Proving the ground-state spin of a dimer of σ-bonded four-orbital ions with eight electrons as Hund's coupling varies

The cluster has eight orbitals and eight electrons, with model parameters in eV:
- ion A: orbitals σ, a, b and c at ε = 0, with a, b and c raised by 0.5; U = 1.5, J = 0.3
- ion B: orbitals σ, a, b and c at ε = −2, with a, b and c raised by 0.5; U = 1.5, J = 0.3
Each atom has Σ εᵢnᵢ + U Σ nᵢ↑nᵢ↓, plus Kanamori's (U − 5J/2)nᵢnⱼ − 2J Sᵢ·Sⱼ + J(c†ᵢ↑c†ᵢ↓cⱼ↓cⱼ↑ + h.c.) for each pair of its orbitals. The hopping −t Σσ (c†ᵢσ cⱼσ + h.c.) has t = 0.8 for A(σ)–B(σ).

Let H(λ) be this Hamiltonian with J multiplied by λ. E(S) is the finite model's lowest energy with eight electrons and total spin S. Which spin is lowest at each point of 0.2 ≤ λ ≤ 1?

Lower bounds are rounded down, intervals where the spin is proved are rounded inwards, and those that contain a crossing outwards. Percentages come from the printed intervals.

Values on a grid prove nothing in between, but each E is a minimum of functions linear in λ, and so is concave. It therefore lies above the chord through any two lower bounds, between their points, and below the straight line ⟨H(λ)⟩ of any one trial state, whose slope is that state's energy of the J terms per unit λ. The lower bounds below come from verified Cholesky factorizations (the numbers of multiplets are 1764 for S = 0 and 63 for S = 3; 18 s in all), and the lines from the lowest state at each point, rounded upwards.

λ | E(0) ≥ | line above E(0) | E(3) ≥ | line above E(3) | other spins ≥
0.2 | 9.4900 | 11.4978 − 10.0385λ | 9.4714 | 11.4143 − 9.7136λ | 9.4918
0.255 | 8.9370 | 11.5053 − 10.0713λ | 8.9370 | 11.4156 − 9.7196λ | 8.9398
0.3 | 8.4832 | 11.5123 − 10.0968λ | 8.4995 | 11.4169 − 9.7244λ | 8.4869
0.5 | 6.4535 | 11.552 − 10.1969λ | 6.5103 | 11.514 − 10.0071λ | 6.4623
0.7 | 4.4055 | 11.6018 − 10.2802λ | 4.5027 | 11.5528 − 10.0714λ | 4.4200
1 | 1.3055 | 11.6879 − 10.3823λ | 1.4637 | 11.657 − 10.1932λ | 1.3277

The lines above E(0) from λ = 0.7 and 1 meet at λ ≈ 0.84329, at a height of 2.9326. The nearest rival chord, under the other spins, is at 2.9430 there and clears both ends too, so S = 0 on that whole interval. The points were chosen one at a time, each near the middle of a long stretch that was still open. Using every interval's chords and the lines from its two ends, they decide this much:

point added | proved | share of the range left open
0.2 and 1 | S = 3 on (0.2, 0.235); S = 0 on (0.876, 1) | 80%
0.5 | S = 3 on (0.2, 0.245); S = 0 on (0.412, 0.621) and (0.805, 1) | 44%
0.7 | S = 3 on (0.2, 0.245); S = 0 on (0.412, 1) | 21%
0.3 | S = 3 on (0.2, 0.2523); S = 0 on (0.2571, 1) | 0.60%
0.255 | S = 3 on (0.2, 0.25469); S = 0 on (0.25534, 1) | 0.081%

The septet and the singlet cross somewhere in 0.25469 ≤ λ ≤ 0.25534. At λ = 0.255 their lines' slopes are −9.7196 and −10.0713, so raising λ favours the singlet.